Three-index inequalities that P, Q and G leave violated

Example 1: borinic acid, in 6-31G

Borinic acid (BH₃O, SMILES BO). Its nuclei are fixed at these points, in Å:
B 0.033 −0.703 0
O −0.121 0.614 0
H3 −0.956 −1.332 0
H4 1.094 −1.221 0
H5 0.668 1.157 0
We keep 12 electrons in 22 localized RHF/6-31G orbitals, and freeze 4 core electrons. Filled in Hartree–Fock: 1 = σ(B–O), 2 = σ(B–H3), 3 = σ(B–H4), 4 = sp(O), 5 = pz(O), 6 = σ(O–H5). Empty: 7 = pz(B), 8 = σ*(B–O), 9 = σ*(B–H3), 10 = σ*(B–H4), 11 = σ*(O–H5). Outer (empty, and beyond the valence shells): 12–15 = s, px, py, pz on B; 16–19 = s, px, py, pz on O; 20 = s on H3; 21 = s on H4; 22 = s on H5.

H is the Hamiltonian in these orbitals, defined by its integrals rounded to doubles, and E₀ is its lowest singlet energy, in this finite basis and not the continuum. Energies are in millihartree, measured from the Hartree–Fock energy, rounded to −101.27554 hartree. Hartree–Fock means the solution that our iterations reach, which need not be the lowest. Bounds are proved, rounding errors included, and other numbers are only computed. The bounds are rounded outwards, and the windows between them come from the printed numbers. A solve can stop short of its optimum, usually by under 0.1 millihartree, so two solves of the same program can differ slightly.

A lower bound L comes from a semidefinite program that writes H − L as a sum of squares, plus terms that vanish at this electron number and spin. The P, Q and G conditions supply the squares O†O in which O is a sum of terms a_p a_q (P), of terms a†_p a†_q (Q), or of terms a†_p a_q and a constant (G). The T2′ condition supplies (C + u)†(C + u) + (C + v)(C + v)†, whose three-body parts cancel. Here C is a sum of cubic terms a†_p a_q a_r, and u and v are sums of single annihilators. The T1 condition supplies C†C + CC† with C a sum of terms a_p a_q a_r. For a singlet, T1 and T2′ each split by the spin of C, into a doublet and a quartet part. The quartet part of T2′ has no u or v, so it is plain T2. The dual program minimizes the energy over one- and two-electron density matrices that give the vanishing terms a zero mean and no allowed square a negative one. No real state need have these relaxed density matrices. A square's mean is a quadratic form in its coefficients, so each condition says that this form's matrix has no negative eigenvalue. To write it, we normal-order the terms with respect to Hartree–Fock, and count distinct products of spin-orbital operators as orthonormal.

An upper bound comes from a trial state, for which we try two or more choices of orbitals and starting point, suggested by a rough solve with the whole T2′ doublet, and keep the most promising. Apart from the bound, we compute the state's second-order perturbation correction, from a random sample of its terms if there are too many to sum.

A selected-CI trial state of about 500,000 determinants in localized orbitals gives E₀ ≤ −195.8, and second-order perturbation theory would lower its energy by 0.71. P, Q and G give E₀ ≥ −240.2, so the window between the bounds is 44.4 wide.

We show by hand that no state has the relaxed density matrices of P, Q and G. Any C that is cubic in creators and annihilators has {C†, C} = C†C + CC† ≥ 0, and this anticommutator is at most a two-electron operator. To find short C that violate it, we take the terms that weigh most in the lowest eigenvectors of the T1 and T2 matrices, up to 900 for each spin and symmetry, and run a beam search over sums of up to four of them. Here are a few, picked for both violation and variety, with their coefficients rounded to integers. Spin orbitals are written as an orbital's number and a spin, n is a†a, and means are in thousandths. Everything is real, so ⟨{B†, A}⟩ = ⟨{A†, B}⟩.

Inequality 1 is of type T2, on 4 = sp(O), 6 = σ(O–H5), 7 = pz(B) and 11 = σ*(O–H5).
Let A = a†7↑ a11↑ a6↑ and B = a†7↑ a11↑ a4↑.
{A†, A} = n7↑ − n6↑ n7↑ + n6↑ n11↑ − n7↑ n11↑
{B†, B} = n7↑ − n4↑ n7↑ + n4↑ n11↑ − n7↑ n11↑
{A†, B} = −n7↑ a†6↑ a4↑ + n11↑ a†6↑ a4↑
operator | trial state | relaxed
n7↑ | 15.89 | 26.67
n6↑ n7↑ | 15.11 | 23.05
n6↑ n11↑ | 1.81 | 2.03
n7↑ n11↑ | 0.39 | 5.60
n7↑ a†6↑ a4↑ | −0.01 | −0.65
n11↑ a†6↑ a4↑ | 1.30 | 1.47
n4↑ n7↑ | 14.91 | 22.77
n4↑ n11↑ | 10.97 | 11.29
At the relaxed density matrices:
⟨{A†, A}⟩ = 26.67 − 23.05 + 2.03 − 5.60 = 0.05
⟨{B†, B}⟩ = 26.67 − 22.77 + 11.29 − 5.60 = 9.59
⟨{A†, B}⟩ = 0.65 + 1.47 = 2.12
Take C = 4A − B. Then ⟨{C†, C}⟩ = 16·0.05 + 9.59 − 8·2.12 = −6.57.
That is negative, where the trial state gives 36.28. Imposing T2′ on these triples of orbitals, with every choice of spins and any u and v, raises the lower bound by less than 0.01.

Inequality 2 is of type T1, on 5 = pz(O), 6 = σ(O–H5) and 11 = σ*(O–H5).
Let A = a11↑ a6↑ a5↓ and B = a6↑ a5↑ a11↓.
{A†, A} = 1 − n6↑ − n11↑ − n5↓ + n6↑ n11↑ + n5↓ n6↑ + n5↓ n11↑
{B†, B} = 1 − n5↑ − n6↑ − n11↓ + n5↑ n6↑ + n5↑ n11↓ + n6↑ n11↓
{A†, B} = −a†11↑ a†5↓ a11↓ a5↑
operator | trial state | relaxed
n6↑ | 986.30 | 983.85
n11↑ | 12.22 | 15.77
n5↓ | 979.37 | 970.14
n6↑ n11↑ | 1.81 | 2.03
n5↓ n6↑ | 967.78 | 958.58
n5↓ n11↑ | 10.60 | 9.85
a†11↑ a†5↓ a11↓ a5↑ | −0.48 | −1.63
n5↑ | 979.37 | 970.14
n11↓ | 12.22 | 15.77
n5↑ n6↑ | 966.76 | 957.05
n5↑ n11↓ | 10.60 | 9.85
n6↑ n11↓ | 5.02 | 4.95
At the relaxed density matrices:
⟨{A†, A}⟩ = 1000 − 983.85 − 15.77 − 970.14 + 2.03 + 958.58 + 9.85 = 0.70
⟨{B†, B}⟩ = 1000 − 970.14 − 983.85 − 15.77 + 957.05 + 9.85 + 4.95 = 2.09
⟨{A†, B}⟩ = 1.63
Take C = 2A − B. Then ⟨{C†, C}⟩ = 4·0.70 + 2.09 − 4·1.63 = −1.63.
That is negative, where the trial state gives 11.77. Imposing T1 on these triples of orbitals, with every choice of spins, raises the lower bound by less than 0.01.

Inequality 3 is of type T2, on 1 = σ(B–O), 5 = pz(O), 7 = pz(B) and 19 = outer pz(O).
Let A = a†7↓ a7↑ a5↑, B = a†19↓ a19↑ a5↑ and D = a†1↓ a5↑ a1↑.
{A†, A} = n7↓ + n5↑ n7↑ − n5↑ n7↓ − n7↑ n7↓
{B†, B} = n19↓ + n5↑ n19↑ − n5↑ n19↓ − n19↑ n19↓
{D†, D} = n1↓ + n1↑ n5↑ − n1↑ n1↓ − n1↓ n5↑
{A†, B} = −a†7↑ a†19↓ a7↓ a19↑
{A†, D} = a†7↑ a†1↓ a7↓ a1↑
{B†, D} = a†19↑ a†1↓ a19↓ a1↑
operator | trial state | relaxed
n7↓ | 15.89 | 26.67
n5↑ n7↑ | 2.94 | 3.70
n5↑ n7↓ | 9.81 | 12.82
n7↑ n7↓ | 6.49 | 16.71
a†7↑ a†19↓ a7↓ a19↑ | 0.89 | 1.31
a†7↑ a†1↓ a7↓ a1↑ | −0.64 | −1.57
n19↓ | 5.95 | 6.89
n5↑ n19↑ | 0.52 | 0.28
n5↑ n19↓ | 3.50 | 3.33
n19↑ n19↓ | 1.39 | 2.22
a†19↑ a†1↓ a19↓ a1↑ | −0.27 | −0.55
n1↓ | 989.25 | 986.69
n1↑ n5↑ | 969.79 | 959.35
n1↑ n1↓ | 982.03 | 981.01
n1↓ n5↑ | 971.31 | 962.26
At the relaxed density matrices:
⟨{A†, A}⟩ = 26.67 + 3.70 − 12.82 − 16.71 = 0.84
⟨{B†, B}⟩ = 6.89 + 0.28 − 3.33 − 2.22 = 1.62
⟨{D†, D}⟩ = 986.69 + 959.35 − 981.01 − 962.26 = 2.77
⟨{A†, B}⟩ = −1.31
⟨{A†, D}⟩ = −1.57
⟨{B†, D}⟩ = −0.55
Take C = 2A + B + D. Then ⟨{C†, C}⟩ = 4·0.84 + 1.62 + 2.77 − 4·1.31 − 4·1.57 − 2·0.55 = −4.87.
That is negative, where the trial state gives 10.74. Imposing T2′ on these triples of orbitals, with every choice of spins and any u and v, raises the lower bound by 0.02.

Inequality 4 is of type T1, on 1 = σ(B–O), 4 = sp(O), 6 = σ(O–H5), 8 = σ*(B–O) and 11 = σ*(O–H5).
Let A = a11↑ a6↑ a4↑, B = a8↑ a4↑ a1↑, D = a11↑ a4↑ a1↑ and F = a8↑ a6↑ a4↑.
{A†, A} = 1 − n4↑ − n6↑ − n11↑ + n4↑ n6↑ + n4↑ n11↑ + n6↑ n11↑
{B†, B} = 1 − n1↑ − n4↑ − n8↑ + n1↑ n4↑ + n1↑ n8↑ + n4↑ n8↑
{D†, D} = 1 − n1↑ − n4↑ − n11↑ + n1↑ n4↑ + n1↑ n11↑ + n4↑ n11↑
{F†, F} = 1 − n4↑ − n6↑ − n8↑ + n4↑ n6↑ + n4↑ n8↑ + n6↑ n8↑
{A†, B} = −a†6↑ a†11↑ a8↑ a1↑
{A†, D} = a†6↑ a1↑ − n4↑ a†6↑ a1↑ − n11↑ a†6↑ a1↑
{A†, F} = −a†11↑ a8↑ + n4↑ a†11↑ a8↑ + n6↑ a†11↑ a8↑
{B†, D} = −a†8↑ a11↑ + n1↑ a†8↑ a11↑ + n4↑ a†8↑ a11↑
{B†, F} = a†1↑ a6↑ − n4↑ a†1↑ a6↑ − n8↑ a†1↑ a6↑
{D†, F} = −a†1↑ a†11↑ a8↑ a6↑
operator | trial state | relaxed
n4↑ | 989.44 | 983.14
n6↑ | 986.30 | 983.85
n11↑ | 12.22 | 15.77
n4↑ n6↑ | 976.45 | 970.32
n4↑ n11↑ | 10.97 | 11.29
n6↑ n11↑ | 1.81 | 2.03
a†6↑ a†11↑ a8↑ a1↑ | 0.17 | 0.36
a†6↑ a1↑ | 2.92 | 2.80
n4↑ a†6↑ a1↑ | 2.64 | 2.77
n11↑ a†6↑ a1↑ | 1.64 | 2.11
a†11↑ a8↑ | 0.85 | 0.15
n4↑ a†11↑ a8↑ | 0.50 | −0.99
n6↑ a†11↑ a8↑ | 0.54 | 0.24
n1↑ | 989.25 | 986.69
n8↑ | 10.11 | 13.86
n1↑ n4↑ | 979.24 | 973.10
n1↑ n8↑ | 2.99 | 3.08
n4↑ n8↑ | 8.98 | 9.35
a†8↑ a11↑ | 0.85 | 0.15
n1↑ a†8↑ a11↑ | 0.13 | −0.70
n4↑ a†8↑ a11↑ | 0.50 | −0.99
a†1↑ a6↑ | 2.92 | 2.80
n4↑ a†1↑ a6↑ | 2.64 | 2.77
n8↑ a†1↑ a6↑ | 0.87 | 1.14
n1↑ n11↑ | 11.28 | 11.57
a†1↑ a†11↑ a8↑ a6↑ | 5.35 | 5.78
n6↑ n8↑ | 9.39 | 10.38
At the relaxed density matrices:
⟨{A†, A}⟩ = 1000 − 983.14 − 983.85 − 15.77 + 970.32 + 11.29 + 2.03 = 0.88
⟨{B†, B}⟩ = 1000 − 986.69 − 983.14 − 13.86 + 973.10 + 3.08 + 9.35 = 1.84
⟨{D†, D}⟩ = 1000 − 986.69 − 983.14 − 15.77 + 973.10 + 11.57 + 11.29 = 10.36
⟨{F†, F}⟩ = 1000 − 983.14 − 983.85 − 13.86 + 970.32 + 9.35 + 10.38 = 9.20
⟨{A†, B}⟩ = −0.36
⟨{A†, D}⟩ = 2.80 − 2.77 − 2.11 = −2.08
⟨{A†, F}⟩ = −0.15 − 0.99 + 0.24 = −0.90
⟨{B†, D}⟩ = −0.15 − 0.70 − 0.99 = −1.84
⟨{B†, F}⟩ = 2.80 − 2.77 − 1.14 = −1.11
⟨{D†, F}⟩ = −5.78
Take C = 2A + B + D + F. Then ⟨{C†, C}⟩ = 4·0.88 + 1.84 + 10.36 + 9.20 − 4·0.36 − 4·2.08 − 4·0.90 − 2·1.84 − 2·1.11 − 2·5.78 = −5.90.
That is negative, where the trial state gives 9.36. Imposing T1 on these triples of orbitals, with every choice of spins, raises the lower bound by 0.03.

Inequality 5 is of type T1, on 1 = σ(B–O), 2 = σ(B–H3), 3 = σ(B–H4), 4 = sp(O), 5 = pz(O) and 7 = pz(B).
Let A = a7↑ a5↑ a2↑, B = a7↑ a5↑ a3↑, D = a7↑ a5↑ a4↑ and F = a7↑ a5↑ a1↑.
{A†, A} = 1 − n2↑ − n5↑ − n7↑ + n2↑ n5↑ + n2↑ n7↑ + n5↑ n7↑
{B†, B} = 1 − n3↑ − n5↑ − n7↑ + n3↑ n5↑ + n3↑ n7↑ + n5↑ n7↑
{D†, D} = 1 − n4↑ − n5↑ − n7↑ + n4↑ n5↑ + n4↑ n7↑ + n5↑ n7↑
{F†, F} = 1 − n1↑ − n5↑ − n7↑ + n1↑ n5↑ + n1↑ n7↑ + n5↑ n7↑
{A†, B} = −a†2↑ a3↑ + n5↑ a†2↑ a3↑ + n7↑ a†2↑ a3↑
{A†, D} = −a†2↑ a4↑ + n5↑ a†2↑ a4↑ + n7↑ a†2↑ a4↑
{A†, F} = −a†2↑ a1↑ + n5↑ a†2↑ a1↑ + n7↑ a†2↑ a1↑
{B†, D} = −a†3↑ a4↑ + n5↑ a†3↑ a4↑ + n7↑ a†3↑ a4↑
{B†, F} = −a†3↑ a1↑ + n5↑ a†3↑ a1↑ + n7↑ a†3↑ a1↑
{D†, F} = −a†4↑ a1↑ + n5↑ a†4↑ a1↑ + n7↑ a†4↑ a1↑
operator | trial state | relaxed
n2↑ | 986.63 | 980.12
n5↑ | 979.37 | 970.14
n7↑ | 15.89 | 26.67
n2↑ n5↑ | 966.57 | 958.39
n2↑ n7↑ | 14.32 | 16.98
n5↑ n7↑ | 2.94 | 3.70
a†2↑ a3↑ | 0.21 | 1.01
n5↑ a†2↑ a3↑ | 0.30 | 2.41
n7↑ a†2↑ a3↑ | −1.12 | −2.71
a†2↑ a4↑ | 0.99 | 2.72
n5↑ a†2↑ a4↑ | 0.98 | 2.28
n7↑ a†2↑ a4↑ | 0.26 | 1.85
a†2↑ a1↑ | 1.30 | 1.08
n5↑ a†2↑ a1↑ | 1.02 | 0.83
n7↑ a†2↑ a1↑ | −0.07 | −1.15
n3↑ | 986.65 | 979.94
n3↑ n5↑ | 966.61 | 958.61
n3↑ n7↑ | 14.30 | 16.76
a†3↑ a4↑ | −1.00 | −2.41
n5↑ a†3↑ a4↑ | −0.79 | −2.86
n7↑ a†3↑ a4↑ | 0.10 | 0.59
a†3↑ a1↑ | 1.07 | 0.89
n5↑ a†3↑ a1↑ | 0.78 | 0.76
n7↑ a†3↑ a1↑ | −0.06 | −1.01
n4↑ | 989.44 | 983.14
n4↑ n5↑ | 970.04 | 955.62
n4↑ n7↑ | 14.91 | 22.77
a†4↑ a1↑ | 2.39 | 2.93
n5↑ a†4↑ a1↑ | 1.91 | 3.26
n7↑ a†4↑ a1↑ | 0.40 | 0.44
n1↑ | 989.25 | 986.69
n1↑ n5↑ | 969.79 | 959.35
n1↑ n7↑ | 14.76 | 23.70
At the relaxed density matrices:
⟨{A†, A}⟩ = 1000 − 980.12 − 970.14 − 26.67 + 958.39 + 16.98 + 3.70 = 2.14
⟨{B†, B}⟩ = 1000 − 979.94 − 970.14 − 26.67 + 958.61 + 16.76 + 3.70 = 2.32
⟨{D†, D}⟩ = 1000 − 983.14 − 970.14 − 26.67 + 955.62 + 22.77 + 3.70 = 2.14
⟨{F†, F}⟩ = 1000 − 986.69 − 970.14 − 26.67 + 959.35 + 23.70 + 3.70 = 3.25
⟨{A†, B}⟩ = −1.01 + 2.41 − 2.71 = −1.31
⟨{A†, D}⟩ = −2.72 + 2.28 + 1.85 = 1.41
⟨{A†, F}⟩ = −1.08 + 0.83 − 1.15 = −1.40
⟨{B†, D}⟩ = 2.41 − 2.86 + 0.59 = 0.14
⟨{B†, F}⟩ = −0.89 + 0.76 − 1.01 = −1.14
⟨{D†, F}⟩ = −2.93 + 3.26 + 0.44 = 0.77
Take C = 3A + 2B − 2D + 2F. Then ⟨{C†, C}⟩ = 9·2.14 + 4·2.32 + 4·2.14 + 4·3.25 − 12·1.31 − 12·1.41 − 12·1.40 − 8·0.14 − 8·1.14 − 8·0.77 = −15.74.
That is negative, where the trial state gives 25.70. Imposing T1 on these triples of orbitals, with every choice of spins, raises the lower bound by less than 0.01.

Now we try longer operators. For each condition below we find the lowest eigenvector of its whole matrix at the relaxed density matrices of P, Q and G. We rank its cubic terms by their squared coefficient times their diagonal element's height above that eigenvalue. We take the highest, with every choice of spins on the same orbitals, and impose the condition on those alone, with any u and v for T2′. The eigenvalues are those of that smaller matrix, in thousandths. A negative eigenvalue is a violation, and any above −0.05 is shown as 0.

T2 quartet:
cubic terms | lowest eigenvalue | fifth | E₀ ≥ | gain
10 | −1.7 | 0 | −240.2 | 0.0
30 | −5.0 | 0 | −239.9 | 0.3
100 | −7.0 | −0.4 | −239.4 | 0.8
300 | −7.9 | −2.6 | −237.6 | 2.6
5082 (all) | −8.3 | −6.2 | −222.2 | 18.0

T2′ doublet:
cubic terms | lowest eigenvalue | fifth | E₀ ≥ | gain
16 | −4.4 | 0 | −240.0 | 0.2
43 | −12.6 | 0 | −238.8 | 1.4
162 | −19.8 | −3.4 | −236.4 | 3.8
456 | −23.0 | −6.4 | −232.6 | 7.6
1393 | −25.5 | −11.5 | −221.2 | 19.0
3871 | −26.4 | −14.7 | −206.0 | 34.2
10648 (all) | −26.5 | −18.1 | −197.7 | 42.5

Example 2: borinic acid with the three bonds at B in one plane, in 6-31G

The definitions and methods carry over from above, with every symbol now referring to this example.

Borinic acid (BH₃O, SMILES BO), with the three bonds at B in one plane. Its nuclei are fixed at these points, in Å:
B 0.054 −0.034 0.701
O −0.047 0.122 −0.612
H3 0.107 0.953 1.33
H4 0.091 −1.096 1.216
H5 −0.092 −0.666 −1.154
We keep 12 electrons in 22 localized RHF/6-31G orbitals, and freeze 4 core electrons. Filled in Hartree–Fock: 1 = σ(B–O), 2 = σ(B–H3), 3 = σ(B–H4), 4 = sp(O), 5 = p(O), 6 = σ(O–H5). Empty: 7 = p(B), 8 = σ*(B–O), 9 = σ*(B–H3), 10 = σ*(B–H4), 11 = σ*(O–H5). Outer (empty, and beyond the valence shells): 12–15 = s, px, py, pz on B; 16–19 = s, px, py, pz on O; 20 = s on H3; 21 = s on H4; 22 = s on H5.

Energies are in millihartree, measured from the Hartree–Fock energy, rounded to −101.27556 hartree.

A selected-CI trial state of about 1 million determinants in localized orbitals gives E₀ ≤ −196.1, and second-order perturbation theory would lower its energy by 0.38. P, Q and G give E₀ ≥ −240.2, so the window between the bounds is 44.1 wide.

Inequality 1 is of type T1, on 5 = p(O), 6 = σ(O–H5) and 11 = σ*(O–H5).
Let A = a11↑ a6↑ a5↓ and B = a6↑ a5↑ a11↓.
{A†, A} = 1 − n6↑ − n11↑ − n5↓ + n6↑ n11↑ + n5↓ n6↑ + n5↓ n11↑
{B†, B} = 1 − n5↑ − n6↑ − n11↓ + n5↑ n6↑ + n5↑ n11↓ + n6↑ n11↓
{A†, B} = −a†11↑ a†5↓ a11↓ a5↑
operator | trial state | relaxed
n6↑ | 986.25 | 983.86
n11↑ | 12.26 | 15.75
n5↓ | 979.26 | 970.14
n6↑ n11↑ | 1.83 | 2.02
n5↓ n6↑ | 967.64 | 958.59
n5↓ n11↑ | 10.62 | 9.83
a†11↑ a†5↓ a11↓ a5↑ | −0.48 | −1.63
n5↑ | 979.26 | 970.14
n11↓ | 12.26 | 15.75
n5↑ n6↑ | 966.61 | 957.07
n5↑ n11↓ | 10.62 | 9.83
n6↑ n11↓ | 5.06 | 4.95
At the relaxed density matrices:
⟨{A†, A}⟩ = 1000 − 983.86 − 15.75 − 970.14 + 2.02 + 958.59 + 9.83 = 0.69
⟨{B†, B}⟩ = 1000 − 970.14 − 983.86 − 15.75 + 957.07 + 9.83 + 4.95 = 2.10
⟨{A†, B}⟩ = 1.63
Take C = 2A − B. Then ⟨{C†, C}⟩ = 4·0.69 + 2.10 − 4·1.63 = −1.66.
That is negative, where the trial state gives 11.88. Imposing T1 on these triples of orbitals, with every choice of spins, raises the lower bound by less than 0.01.

Inequality 2 is of type T2, on 4 = sp(O), 6 = σ(O–H5), 7 = p(B) and 11 = σ*(O–H5).
Let A = a†7↓ a11↑ a6↑ and B = a†7↓ a11↑ a4↑.
{A†, A} = n7↓ + n6↑ n11↑ − n6↑ n7↓ − n7↓ n11↑
{B†, B} = n7↓ + n4↑ n11↑ − n4↑ n7↓ − n7↓ n11↑
{A†, B} = n11↑ a†6↑ a4↑ − n7↓ a†6↑ a4↑
operator | trial state | relaxed
n7↓ | 15.99 | 26.67
n6↑ n11↑ | 1.83 | 2.02
n6↑ n7↓ | 14.96 | 22.18
n7↓ n11↑ | 0.91 | 6.46
n11↑ a†6↑ a4↑ | 1.31 | 1.46
n7↓ a†6↑ a4↑ | 0.06 | −0.44
n4↑ n11↑ | 10.99 | 11.28
n4↑ n7↓ | 14.76 | 22.28
At the relaxed density matrices:
⟨{A†, A}⟩ = 26.67 + 2.02 − 22.18 − 6.46 = 0.05
⟨{B†, B}⟩ = 26.67 + 11.28 − 22.28 − 6.46 = 9.21
⟨{A†, B}⟩ = 1.46 + 0.44 = 1.90
Take C = 4A − B. Then ⟨{C†, C}⟩ = 16·0.05 + 9.21 − 8·1.90 = −5.19.
That is negative, where the trial state gives 32.51. Imposing T2′ on these triples of orbitals, with every choice of spins and any u and v, raises the lower bound by less than 0.01.

Inequality 3 is of type T2, on 1 = σ(B–O), 5 = p(O), 7 = p(B) and 17 = outer px(O).
Let A = a†7↓ a7↑ a5↑, B = a†17↓ a17↑ a5↑ and D = a†1↓ a5↑ a1↑.
{A†, A} = n7↓ + n5↑ n7↑ − n5↑ n7↓ − n7↑ n7↓
{B†, B} = n17↓ + n5↑ n17↑ − n5↑ n17↓ − n17↑ n17↓
{D†, D} = n1↓ + n1↑ n5↑ − n1↑ n1↓ − n1↓ n5↑
{A†, B} = −a†7↑ a†17↓ a7↓ a17↑
{A†, D} = a†7↑ a†1↓ a7↓ a1↑
{B†, D} = a†17↑ a†1↓ a17↓ a1↑
operator | trial state | relaxed
n7↓ | 15.99 | 26.67
n5↑ n7↑ | 2.97 | 3.70
n5↑ n7↓ | 9.87 | 12.83
n7↑ n7↓ | 6.52 | 16.71
a†7↑ a†17↓ a7↓ a17↑ | 0.89 | 1.30
a†7↑ a†1↓ a7↓ a1↑ | −0.64 | −1.57
n17↓ | 5.94 | 6.87
n5↑ n17↑ | 0.53 | 0.29
n5↑ n17↓ | 3.51 | 3.32
n17↑ n17↓ | 1.38 | 2.21
a†17↑ a†1↓ a17↓ a1↑ | −0.27 | −0.54
n1↓ | 989.19 | 986.69
n1↑ n5↑ | 969.64 | 959.35
n1↑ n1↓ | 981.92 | 981.01
n1↓ n5↑ | 971.15 | 962.26
At the relaxed density matrices:
⟨{A†, A}⟩ = 26.67 + 3.70 − 12.83 − 16.71 = 0.83
⟨{B†, B}⟩ = 6.87 + 0.29 − 3.32 − 2.21 = 1.63
⟨{D†, D}⟩ = 986.69 + 959.35 − 981.01 − 962.26 = 2.77
⟨{A†, B}⟩ = −1.30
⟨{A†, D}⟩ = −1.57
⟨{B†, D}⟩ = −0.54
Take C = 2A + B + D. Then ⟨{C†, C}⟩ = 4·0.83 + 1.63 + 2.77 − 4·1.30 − 4·1.57 − 2·0.54 = −4.84.
That is negative, where the trial state gives 10.96. Imposing T2′ on these triples of orbitals, with every choice of spins and any u and v, raises the lower bound by 0.02.

Inequality 4 is of type T1, on 1 = σ(B–O), 4 = sp(O), 6 = σ(O–H5), 8 = σ*(B–O) and 11 = σ*(O–H5).
Let A = a11↑ a6↑ a4↑, B = a11↑ a4↑ a1↑ and D = a8↑ a6↑ a4↑.
{A†, A} = 1 − n4↑ − n6↑ − n11↑ + n4↑ n6↑ + n4↑ n11↑ + n6↑ n11↑
{B†, B} = 1 − n1↑ − n4↑ − n11↑ + n1↑ n4↑ + n1↑ n11↑ + n4↑ n11↑
{D†, D} = 1 − n4↑ − n6↑ − n8↑ + n4↑ n6↑ + n4↑ n8↑ + n6↑ n8↑
{A†, B} = a†6↑ a1↑ − n4↑ a†6↑ a1↑ − n11↑ a†6↑ a1↑
{A†, D} = −a†11↑ a8↑ + n4↑ a†11↑ a8↑ + n6↑ a†11↑ a8↑
{B†, D} = −a†1↑ a†11↑ a8↑ a6↑
operator | trial state | relaxed
n4↑ | 989.37 | 983.14
n6↑ | 986.25 | 983.86
n11↑ | 12.26 | 15.75
n4↑ n6↑ | 976.34 | 970.33
n4↑ n11↑ | 10.99 | 11.28
n6↑ n11↑ | 1.83 | 2.02
a†6↑ a1↑ | 2.95 | 2.80
n4↑ a†6↑ a1↑ | 2.66 | 2.77
n11↑ a†6↑ a1↑ | 1.65 | 2.11
a†11↑ a8↑ | 0.85 | 0.15
n4↑ a†11↑ a8↑ | 0.49 | −0.98
n6↑ a†11↑ a8↑ | 0.53 | 0.24
n1↑ | 989.19 | 986.69
n1↑ n4↑ | 979.12 | 973.10
n1↑ n11↑ | 11.30 | 11.56
a†1↑ a†11↑ a8↑ a6↑ | 5.36 | 5.78
n8↑ | 10.16 | 13.86
n4↑ n8↑ | 9.02 | 9.35
n6↑ n8↑ | 9.44 | 10.39
At the relaxed density matrices:
⟨{A†, A}⟩ = 1000 − 983.14 − 983.86 − 15.75 + 970.33 + 11.28 + 2.02 = 0.88
⟨{B†, B}⟩ = 1000 − 986.69 − 983.14 − 15.75 + 973.10 + 11.56 + 11.28 = 10.36
⟨{D†, D}⟩ = 1000 − 983.14 − 983.86 − 13.86 + 970.33 + 9.35 + 10.39 = 9.21
⟨{A†, B}⟩ = 2.80 − 2.77 − 2.11 = −2.08
⟨{A†, D}⟩ = −0.15 − 0.98 + 0.24 = −0.89
⟨{B†, D}⟩ = −5.78
Take C = 3A + B + D. Then ⟨{C†, C}⟩ = 9·0.88 + 10.36 + 9.21 − 6·2.08 − 6·0.89 − 2·5.78 = −1.89.
That is negative, where the trial state gives 13.27. Imposing T1 on these triples of orbitals, with every choice of spins, raises the lower bound by less than 0.01.

Inequality 5 is of type T1, on 1 = σ(B–O), 2 = σ(B–H3), 3 = σ(B–H4), 4 = sp(O), 5 = p(O) and 7 = p(B).
Let A = a7↑ a5↑ a2↑, B = a7↑ a5↑ a3↑, D = a7↑ a5↑ a4↑ and F = a7↑ a5↑ a1↑.
{A†, A} = 1 − n2↑ − n5↑ − n7↑ + n2↑ n5↑ + n2↑ n7↑ + n5↑ n7↑
{B†, B} = 1 − n3↑ − n5↑ − n7↑ + n3↑ n5↑ + n3↑ n7↑ + n5↑ n7↑
{D†, D} = 1 − n4↑ − n5↑ − n7↑ + n4↑ n5↑ + n4↑ n7↑ + n5↑ n7↑
{F†, F} = 1 − n1↑ − n5↑ − n7↑ + n1↑ n5↑ + n1↑ n7↑ + n5↑ n7↑
{A†, B} = −a†2↑ a3↑ + n5↑ a†2↑ a3↑ + n7↑ a†2↑ a3↑
{A†, D} = −a†2↑ a4↑ + n5↑ a†2↑ a4↑ + n7↑ a†2↑ a4↑
{A†, F} = −a†2↑ a1↑ + n5↑ a†2↑ a1↑ + n7↑ a†2↑ a1↑
{B†, D} = −a†3↑ a4↑ + n5↑ a†3↑ a4↑ + n7↑ a†3↑ a4↑
{B†, F} = −a†3↑ a1↑ + n5↑ a†3↑ a1↑ + n7↑ a†3↑ a1↑
{D†, F} = −a†4↑ a1↑ + n5↑ a†4↑ a1↑ + n7↑ a†4↑ a1↑
operator | trial state | relaxed
n2↑ | 986.54 | 980.13
n5↑ | 979.26 | 970.14
n7↑ | 15.99 | 26.67
n2↑ n5↑ | 966.39 | 958.40
n2↑ n7↑ | 14.40 | 16.98
n5↑ n7↑ | 2.97 | 3.70
a†2↑ a3↑ | 0.21 | 1.01
n5↑ a†2↑ a3↑ | 0.30 | 2.41
n7↑ a†2↑ a3↑ | −1.13 | −2.71
a†2↑ a4↑ | 1.00 | 2.72
n5↑ a†2↑ a4↑ | 0.99 | 2.28
n7↑ a†2↑ a4↑ | 0.26 | 1.85
a†2↑ a1↑ | 1.31 | 1.08
n5↑ a†2↑ a1↑ | 1.03 | 0.83
n7↑ a†2↑ a1↑ | −0.07 | −1.15
n3↑ | 986.55 | 979.94
n3↑ n5↑ | 966.42 | 958.61
n3↑ n7↑ | 14.37 | 16.76
a†3↑ a4↑ | −1.01 | −2.41
n5↑ a†3↑ a4↑ | −0.80 | −2.86
n7↑ a†3↑ a4↑ | 0.10 | 0.59
a†3↑ a1↑ | 1.08 | 0.89
n5↑ a†3↑ a1↑ | 0.79 | 0.76
n7↑ a†3↑ a1↑ | −0.06 | −1.01
n4↑ | 989.37 | 983.14
n4↑ n5↑ | 969.87 | 955.63
n4↑ n7↑ | 14.99 | 22.77
a†4↑ a1↑ | 2.41 | 2.93
n5↑ a†4↑ a1↑ | 1.92 | 3.26
n7↑ a†4↑ a1↑ | 0.41 | 0.44
n1↑ | 989.19 | 986.69
n1↑ n5↑ | 969.64 | 959.35
n1↑ n7↑ | 14.85 | 23.70
At the relaxed density matrices:
⟨{A†, A}⟩ = 1000 − 980.13 − 970.14 − 26.67 + 958.40 + 16.98 + 3.70 = 2.14
⟨{B†, B}⟩ = 1000 − 979.94 − 970.14 − 26.67 + 958.61 + 16.76 + 3.70 = 2.32
⟨{D†, D}⟩ = 1000 − 983.14 − 970.14 − 26.67 + 955.63 + 22.77 + 3.70 = 2.15
⟨{F†, F}⟩ = 1000 − 986.69 − 970.14 − 26.67 + 959.35 + 23.70 + 3.70 = 3.25
⟨{A†, B}⟩ = −1.01 + 2.41 − 2.71 = −1.31
⟨{A†, D}⟩ = −2.72 + 2.28 + 1.85 = 1.41
⟨{A†, F}⟩ = −1.08 + 0.83 − 1.15 = −1.40
⟨{B†, D}⟩ = 2.41 − 2.86 + 0.59 = 0.14
⟨{B†, F}⟩ = −0.89 + 0.76 − 1.01 = −1.14
⟨{D†, F}⟩ = −2.93 + 3.26 + 0.44 = 0.77
Take C = 3A + 2B − 2D + 2F. Then ⟨{C†, C}⟩ = 9·2.14 + 4·2.32 + 4·2.15 + 4·3.25 − 12·1.31 − 12·1.41 − 12·1.40 − 8·0.14 − 8·1.14 − 8·0.77 = −15.70.
That is negative, where the trial state gives 26.17. Imposing T1 on these triples of orbitals, with every choice of spins, raises the lower bound by less than 0.01.

Now we try longer operators.

T1 quartet:
cubic terms | lowest eigenvalue | fifth | E₀ ≥ | gain
10 | −0.3 | 0 | −240.2 | 0.0
30 | −2.0 | 0 | −240.1 | 0.1
100 | −2.8 | 0 | −239.9 | 0.3
300 | −3.1 | −1.2 | −239.4 | 0.8
1540 (all) | −3.1 | −2.6 | −237.2 | 3.0

T2′ doublet:
cubic terms | lowest eigenvalue | fifth | E₀ ≥ | gain
16 | −4.4 | 0 | −240.0 | 0.2
43 | −12.6 | 0 | −238.8 | 1.4
162 | −19.8 | −3.4 | −236.4 | 3.8
458 | −23.0 | −6.4 | −232.4 | 7.8
1391 | −25.5 | −11.4 | −221.3 | 18.9
3904 | −26.4 | −14.6 | −206.4 | 33.8
10648 (all) | −26.5 | −18.1 | −197.7 | 42.5